Ising model on the hyperoctagon lattice, with J₁, J₂ and J₃

The infinite hyperoctagon lattice has sites (1,0,−1), (0,0,0), (−1,1,0), (0,−1,1), repeated with periods (2,2,2), (2,−2,2) and (−2,2,2), with metric R² = x² + y² + z². Each site has a spin σ = ±1, and H = Σ J σᵢσⱼ, counting each pair once, with couplings labelled by symmetry class.

class | R² | example | pairs per site
1 | 2 | (0,0,0) to (−1,1,0) | 3/2
2 | 6 | (2,1,−1) to (0,0,0) | 3
3 | 10 | (0,0,0) to (3,1,0) | 3

Bound the ground-state energy per site, E₀, for (J₁, J₂, J₃) = (5, −1, −2), (−3, 2, 2), (−20, 4, 1) and (3, 3, 2).

With spatial averages C = ⟨σᵢσⱼ⟩, the energy per site is E = (3/2)J₁C₁ + 3J₂C₂ + 3J₃C₃. An inequality that holds in every state of a small cluster can be averaged over all the cluster's symmetry images. That makes it a linear constraint on these moments in any configuration, periodic or not. Below, a, b, c, … are the values on a cluster's sites, in order, and brackets give the classes of their pairs. Each step adds a constraint that the last optimum violates, and minimizes E again. The steps were picked from a wider search, with the final certificate known.

For (5, −1, −2), E = (15/2)C₁ − 3C₂ − 6C₃. Term by term, E ≥ −33/2 at the moments (C₁, C₂, C₃) = (−1, 1, 1).
On the triangle a (1,0,−1), b (0,0,0), c (3,1,0) [ab in class 1; ac in 2; bc in 3], ⟨(a+b−c)²⟩ = 3 + 2C₁ − 2C₂ − 2C₃ ≥ 1, as the sum is odd, so L₁ = 1 + C₁ − C₂ − C₃ ≥ 0. It was −2 at the last optimum; now linear programming gives E ≥ −21/2 at (−1, −1, 1).
On the triangle a (1,0,−1), b (0,0,0), c (−1,1,0) [ab, bc in 1; ac in 2], (a+b+c)² ≥ 1 gives L₂ = 1 + 2C₁ + C₂ ≥ 0. It was −2; now E ≥ −15/2 at (−1/3, −1/3, 1).
On the tetrahedron a (3,2,1), b (3,1,0), c (0,0,0), d (0,3,1) [ab in 1; bc, cd, da in 3], one of a ≠ b, b = c, c = d, d = a must fail. Their failure rates obey (1 + C₁)/2 + 3(1 − C₃)/2 ≥ 1, or L₃ = 2 + C₁ − 3C₃ ≥ 0. It was −4/3; now E ≥ −27/4 at (−1/2, 0, 1/2).
The certificate is E + 27/4 = (69/16)L₁ + (21/16)L₂ + (9/16)L₃, in which no term is negative. From above, a search of periodic cells suggests σ = −1 only at (0,0,0), (3,1,0), (3,2,1), (0,3,1), (−2,2,2), (1,3,2), (1,0,3), (2,1,3), with periods (4,4,0), (4,0,4), (0,4,4) (16-site cell). Per cell 18 of 24, 24 of 48 and 12 of 48 pairs are antiparallel, which matches the optimum, so E₀ = −27/4.
Relative to the ordering energy (a uniformly random configuration’s energy minus this one’s), 27/4, the gap went 144%, 56%, 11%, 0, and dropping one constraint reopens it to 85% (L₁), 26% (L₂) or 11% (L₃). For general couplings the multipliers are (9J₁ − 36J₂ + 6J₃)/16 on L₁, (9J₁ + 12J₂ + 6J₃)/16 on L₂ and (12J₂ − 3J₁ − 18J₃)/16 on L₃. Varying J₃ alone, the proof holds for −11/2 ≤ J₃ ≤ −3/2. Below −11/2 the structure is beaten by σ = +1 everywhere, with moments (1, 1, 1). Above −3/2 it is beaten by σ = −1 only where 2x + y ≡ 0, 1 mod 4 (8-site cell), with moments (−1, 1, −1).

For (−3, 2, 2), E = −(9/2)C₁ + 6C₂ + 6C₃. With L₁ to L₃, E ≥ −33/2 at (1, −1, −1).
On the sites of L₂, (a−b+c)² ≥ 1 gives L₄ = 1 − 2C₁ + C₂ ≥ 0. It was −2; now E ≥ −12 at (0, −1, −1).
On (1,0,−1), (−1,1,0), (0,−1,1) [all pairs in class 2], (a+b+c)² ≥ 1 gives L₅ = 1 + 3C₂ ≥ 0. It was −2; now E ≥ −19/2 at (1/3, −1/3, −1).
On the sites of L₃, one of a = b, b ≠ c, c ≠ d, d ≠ a must fail. Their failure rates obey (1 − C₁)/2 + 3(1 + C₃)/2 ≥ 1, or L₆ = 2 − C₁ + 3C₃ ≥ 0. It was −4/3; now E ≥ −41/6 at (1/3, −1/3, −5/9).
The certificate is E + 41/6 = (5/4)L₄ + (19/12)L₅ + 2L₆. Take σ = −1 only at (1,3,−2), (1,0,−1), (2,1,−1), (−4,0,0), (0,0,0), (3,5,0), (−1,−2,1), (3,−2,1), (0,−1,1), (−2,2,2), (2,2,2), (1,3,2), (2,1,3), (1,4,3), (3,1,4), (0,−1,5), with periods (4,0,−4), (4,4,4), (4,−4,4) (32-site cell). Per cell 16 of 48, 64 of 96 and 72 of 96 pairs are antiparallel, and the moments are (1/3, −1/3, −1/2), so −41/6 ≤ E₀ ≤ −13/2. The gap, 2·(1/6) = 1/3, comes from L₆ = 1/6. The search did not close it.
Relative to the ordering energy, 13/2, the gap went 154%, 85%, 46%, 5.1%, and dropping one constraint widens it to 31% (L₄), 54% (L₅) or 46% (L₆). The simpler choice of σ = −1 only where x − z ≡ 0, 2, 6, 7, 11, 12 mod 16 (16-site cell) has moments (1/6, −1/3, −1/2), so the certificate's nonzero terms are L₄ = 1/3 and L₆ = 1/3, and it lies (5/4)·(1/3) + 2·(1/3) = 13/12 above the lower bound.

For (−20, 4, 1), E = −30C₁ + 12C₂ + 3C₃. With L₁ to L₆, E ≥ −19 at (1, 1, −1/3).
On the sites of L₁, (b+c−a)² ≥ 1 gives L₇ = 1 − C₁ − C₂ + C₃ ≥ 0. It was −4/3; now E ≥ −33/2 at (1/2, 0, −1/2).
The certificate is E + 33/2 = (111/8)L₄ + (3/8)L₆ + (15/8)L₇. Take σ = −1 only where x + y − z ≡ 0, 2 mod 8 (16-site cell). Per cell 6 of 24, 24 of 48 and 36 of 48 pairs are antiparallel, which matches the optimum, so E₀ = −33/2.
Relative to the ordering energy, 33/2, the gap went 15%, 0, and dropping one constraint reopens it to 112% (L₄), 3.0% (L₆) or 15% (L₇). As C₁ = 1/2 − (3/8)L₄ + (1/8)L₆ − (3/8)L₇, any configuration within ε of E₀ has 1/2 − (1/5)ε ≤ C₁ ≤ 1/2 + (1/3)ε.

For (3, 3, 2), E = (9/2)C₁ + 9C₂ + 6C₃. With L₁ to L₇, E ≥ −55/6 at (−1/3, −1/3, −7/9).
On the sites of L₁, (a+b+c)² ≥ 1 gives L₈ = 1 + C₁ + C₂ + C₃ ≥ 0. It was −4/9; now E ≥ −7 at (0, −1/3, −2/3).
On (0,0,0), (3,1,0), (0,3,1) [ab, ac in 3; bc in a further class 5, with R² = 14], (a+b+c)² ≥ 1 gives 1 + 2C₃ + C₅ ≥ 0. On (1,3,−2), (0,0,0), (3,1,0) [bc in 3; ac in a further class 4, with R² = 12; ab in 5], (b+c−a)² ≥ 1 gives 1 + C₃ − C₄ − C₅ ≥ 0. On a (1,0,−1), b (−2,1,−1), c (0,0,0), d (0,−1,1), e (−1,2,1) [ac, cd in 1; ad, bc, be, ce in 2; ab, de in 3; ae, bd in 4], ⟨(a+b+c+d+e)²⟩ = 5 + 4C₁ + 8C₂ + 4C₃ + 4C₄ ≥ 1, so 1 + C₁ + 2C₂ + C₃ + C₄ ≥ 0. Adding these three cancels C₄ and C₅ and leaves L₉ = 3 + C₁ + 2C₂ + 4C₃ ≥ 0. It was −1/3; now E ≥ −41/6 at (−1/9, −1/3, −5/9).
The certificate is E + 41/6 = (4/3)L₅ + 4L₈ + (1/2)L₉. Take σ = −1 only where 3x + 2z ≡ 0, 1, 2, 3, 5, 10 mod 12 (24-site cell). Per cell 20 of 36, 48 of 72 and 56 of 72 pairs are antiparallel, which matches the optimum, so E₀ = −41/6.
Relative to the ordering energy, 41/6, the gap went 34%, 2.4%, 0, and dropping one constraint reopens it to 32% (L₅), 9.8% (L₈) or 2.4% (L₉). For general couplings the multipliers are (3J₂ − J₁ − J₃)/3 on L₅, 2J₁ − J₃ on L₈ and (2J₃ − J₁)/2 on L₉. Varying J₂ alone, the proof holds for J₂ ≥ 5/3. Below 5/3 the structure is beaten by σ = −1 only where 2x + y ≡ 0, 1 mod 4 (8-site cell), with moments (−1, 1, −1).

The searches whose results were kept took 0.09 s, with candidate clusters and inequalities already listed.